Where Temple's bound loses for ¹Σ⁺, ³Σ⁺ and ³Π in BeHeH⁵⁺ (line, R = 1 bohr)

Two electrons move in the continuum around fixed nuclei: Be, He and H lie on a line in that order, with spacing R, where R = 1. In atomic units Ĥ = h₁ + h₂ + 1/r₁₂, with h = −∇²/2 − 4/r_Be − 2/r_He − 1/r_H. Energies omit the nuclear repulsion, 2/1 + 8/1 + 4/2 = 12. The point group is C∞v, of whose rotations about the z axis only multiples of 45° are used to sort the states. In each of the sectors ¹Σ⁺ (totally symmetric), ³Σ⁺ and ³Π (transforming like x), the levels are E₀ ≤ E₁ ≤ …, with each multiplet counted once. How is a trial function's residual spread over kinetic energy, and what does weighting it gain?

Bounds are rounded outwards (lower ones and ρ down, upper ones up), and gaps and percentages come from the printed numbers. Gaps, w and w·m are rounded up, and shares of ‖r‖² down.

Certified lower bounds on the levels of h include −10.566 (1σ), −6.303 (2σ), −4.141 (1π), −3.622 (3σ), −3.396 (4σ), −2.677 (2π) and −2.096 (3π). Their sums bound the levels of Ĥ, as the repulsion is positive. Bazley's projection, 1/r₁₂ ≥ (Q r₁₂ Q)⁻¹ with Q spanned by the pairs of 36 orbitals, restores part of it:

sector | some low configurations without repulsion | Bazley's E₀ ≥ | Bazley's E₁ ≥
¹Σ⁺ | (1σ)² −21.132, 1σ 2σ −16.869, 1σ 3σ −14.188 | −19.055 | −15.757
³Σ⁺ | 1σ 2σ −16.869, 1σ 3σ −14.188, 1σ 4σ −13.962 | −15.947 | −13.460
³Π | 1σ 1π −14.707, 1σ 2π −13.243, 1σ 3π −12.662 | −13.787 | −12.608

For a normalized ψ of K symmetrized correlated Gaussians, λ = ⟨Ĥ⟩ is an upper bound and r = (Ĥ − λ)ψ is the residual. If λ < ρ ≤ E₁, then (Ĥ − E₀)(Ĥ − ρ) ≥ 0, which gives Temple's E₀ ≥ λ − ‖r‖²/(ρ − λ). Even with half its kinetic energy, h is certified to stay above −20. So with T the electrons' kinetic energy and any s > 0, Ĥ + c ≥ (T + s)/2 for c = 40 + s/2. Dividing the product by Ĥ + c discounts the residual's short wavelengths, and gives the weighted bound E₀ ≥ λ − μ(ρ + c)/(ρ − λ) for a certified μ ≥ 2⟨r|(T + s)⁻¹|r⟩. Both norms are rounded up far enough to cover the rounding of λ.

Both norms come from m(t) = ⟨r|exp(−tT)|r⟩, in which kinetic energies above about 1/t are damped: ‖r‖² = m(0), and μ must be at least 2∫exp(−st)m(t)dt over t > 0. That integrand is convex, so trapezoids overestimate it, and any μ ≥ Σ w·m will do. The weight w is exp(−st) times the lengths of the intervals beside t, with 2/s for the unbounded one. Each sector's first table has m for several bases, and that sum for the largest, all rounded up. Its second compares some smaller bases' gaps with their error, estimated by the height δ of their λ above the best one.

¹Σ⁺ has ρ = −15.757, s = 10 and c = 45:

t | m, K = 16 | m, K = 64 | m, K = 256 | w | w·m
0 | 24.7 | 3.91 | 0.954 | 2.00×10⁻⁷ | 1.91×10⁻⁷
2×10⁻⁷ | not computed | not computed | 0.0560 | 1.00×10⁻⁶ | 5.60×10⁻⁸
1×10⁻⁶ | not computed | not computed | 0.00871 | 4.80×10⁻⁶ | 4.19×10⁻⁸
5×10⁻⁶ | not computed | 0.319 | 0.00222 | 1.90×10⁻⁵ | 4.22×10⁻⁸
2×10⁻⁵ | 9.35 | 0.142 | 0.000901 | 9.50×10⁻⁵ | 8.56×10⁻⁸
0.0001 | 3.31 | 0.0405 | 0.000358 | 0.000480 | 1.72×10⁻⁷
0.0005 | 1.17 | 0.0111 | 0.000139 | 0.00190 | 2.65×10⁻⁷
0.002 | 0.406 | 0.00391 | 4.56×10⁻⁵ | 0.00932 | 4.25×10⁻⁷
0.01 | 0.0842 | 0.000939 | 8.32×10⁻⁶ | 0.0435 | 3.62×10⁻⁷
0.05 | 0.0141 | 0.000123 | 8.40×10⁻⁷ | 0.116 | 9.75×10⁻⁸
0.2 | 0.00198 | 1.59×10⁻⁵ | 7.53×10⁻⁸ | 0.0474 | 3.57×10⁻⁹

The sum is at most 1.75×10⁻⁶. With μ = 1.75×10⁻⁶ and λ = −18.8502698 the gap is 1.75×10⁻⁶·29.243/3.0932698 ≤ 0.0000166, against Temple's 0.954/3.0932698 ≤ 0.309. So E₀ ∈ [−18.8502864, −18.8502698].

K | λ | δ | ‖r‖² | μ | Temple gap/δ | weighted gap/δ
1 | −17.364 | 1.49 | 132 | 2.52 | 55 | 31
2 | −18.427 | 0.423 | 118 | 0.764 | 104 | 20
4 | −18.680 | 0.170 | 83.0 | 0.320 | 167 | 19
8 | −18.813 | 0.0373 | 41.5 | 0.0754 | 364 | 19

³Σ⁺ has ρ = −13.46, s = 10 and c = 45:

t | m, K = 16 | m, K = 64 | m, K = 256 | w | w·m
0 | 24.1 | 3.61 | 0.885 | 1.00×10⁻⁶ | 8.85×10⁻⁷
1×10⁻⁶ | not computed | not computed | 0.0260 | 5.00×10⁻⁶ | 1.30×10⁻⁷
5×10⁻⁶ | not computed | not computed | 0.00786 | 1.90×10⁻⁵ | 1.50×10⁻⁷
2×10⁻⁵ | not computed | 0.410 | 0.00335 | 9.50×10⁻⁵ | 3.19×10⁻⁷
0.0001 | 5.61 | 0.146 | 0.00122 | 0.000480 | 5.86×10⁻⁷
0.0005 | 1.81 | 0.0416 | 0.000464 | 0.00190 | 8.82×10⁻⁷
0.002 | 0.767 | 0.0138 | 0.000184 | 0.00932 | 1.72×10⁻⁶
0.01 | 0.223 | 0.00309 | 4.38×10⁻⁵ | 0.0435 | 1.91×10⁻⁶
0.05 | 0.0384 | 0.000396 | 5.13×10⁻⁶ | 0.116 | 5.96×10⁻⁷
0.2 | 0.00496 | 3.38×10⁻⁵ | 4.80×10⁻⁷ | 0.0474 | 2.28×10⁻⁸

The sum is at most 7.21×10⁻⁶. With μ = 7.21×10⁻⁶ and λ = −15.9253900 the gap is 7.21×10⁻⁶·31.54/2.4653900 ≤ 0.0000923, against Temple's 0.885/2.4653900 ≤ 0.359. So E₀ ∈ [−15.9254823, −15.9253900].

K | λ | δ | ‖r‖² | μ | Temple gap/δ | weighted gap/δ
4 | −15.734 | 0.191 | 60.3 | 0.278 | 139 | 20
8 | −15.860 | 0.0654 | 40.2 | 0.0996 | 256 | 20
16 | −15.909 | 0.0164 | 24.1 | 0.0301 | 600 | 24
32 | −15.9229 | 0.00249 | 14.4 | 0.00541 | 2348 | 28
64 | −15.92517 | 0.000220 | 3.61 | 0.000571 | 6656 | 33

³Π has ρ = −12.608, s = 10 and c = 45 (its Gaussians also reach ³Φ, which Bazley's bound puts above −11.786):

t | m, K = 16 | m, K = 64 | m, K = 256 | w | w·m
0 | 16.4 | 4.43 | 1.29 | 1.00×10⁻⁶ | 1.29×10⁻⁶
1×10⁻⁶ | not computed | not computed | 0.0789 | 5.00×10⁻⁶ | 3.95×10⁻⁷
5×10⁻⁶ | not computed | 0.760 | 0.0200 | 1.90×10⁻⁵ | 3.80×10⁻⁷
2×10⁻⁵ | not computed | 0.219 | 0.00869 | 9.50×10⁻⁵ | 8.26×10⁻⁷
0.0001 | 2.38 | 0.0731 | 0.00315 | 0.000480 | 1.52×10⁻⁶
0.0005 | 0.753 | 0.0246 | 0.00105 | 0.00190 | 2.00×10⁻⁶
0.002 | 0.319 | 0.00919 | 0.000398 | 0.00932 | 3.71×10⁻⁶
0.01 | 0.0954 | 0.00266 | 0.000107 | 0.0435 | 4.66×10⁻⁶
0.05 | 0.0211 | 0.000487 | 1.64×10⁻⁵ | 0.116 | 1.91×10⁻⁶
0.2 | 0.00307 | 6.45×10⁻⁵ | 1.77×10⁻⁶ | 0.0474 | 8.39×10⁻⁸

The sum is at most 1.68×10⁻⁵. With μ = 1.68×10⁻⁵ and λ = −13.765080 the gap is 1.68×10⁻⁵·32.392/1.157080 ≤ 0.000471, against Temple's 1.29/1.157080 ≤ 1.12. So E₀ ∈ [−13.765551, −13.765080].

K | λ | δ | ‖r‖² | μ | Temple gap/δ | weighted gap/δ
2 | −13.391 | 0.374 | 70.8 | 0.563 | 242 | 62
4 | −13.635 | 0.130 | 50.9 | 0.190 | 381 | 46
8 | −13.729 | 0.0361 | 31.8 | 0.0601 | 786 | 48
32 | −13.7639 | 0.00118 | 6.67 | 0.00224 | 4890 | 53

At most 2.72 m(t) of ‖r‖² can lie at kinetic energies T < 1/t, so the rest lies higher. That share is shown for the largest basis, using a lower bound on its ‖r‖². The table also gives the factors by which the error and the two norms fall as K grows, and the enclosure's width relative to the ionization energy (the ion's ground energy, from a separate trial function, less this level's upper bound: −10.564 + 18.850 = 8.286 for ¹Σ⁺, −10.564 + 15.925 = 5.361 for ³Σ⁺, −10.564 + 13.765 = 3.201 for ³Π).

sector | share of ‖r‖² | K | δ falls by | μ by | ‖r‖² by | width | seconds for the largest basis
¹Σ⁺ | 1 − 2.72·0.0560/0.952 ≥ 84% at T > 5000000 | 2 → 8 | 11 | 10 | 2.8 | 0.00020% | 20
³Σ⁺ | 1 − 2.72·0.0260/0.883 ≥ 91% at T > 1000000 | 16 → 64 | 75 | 53 | 6.7 | 0.0017% | 20
³Π | 1 − 2.72·0.0789/1.27 ≥ 83% at T > 1000000 | 4 → 32 | 110 | 85 | 7.6 | 0.015% | 34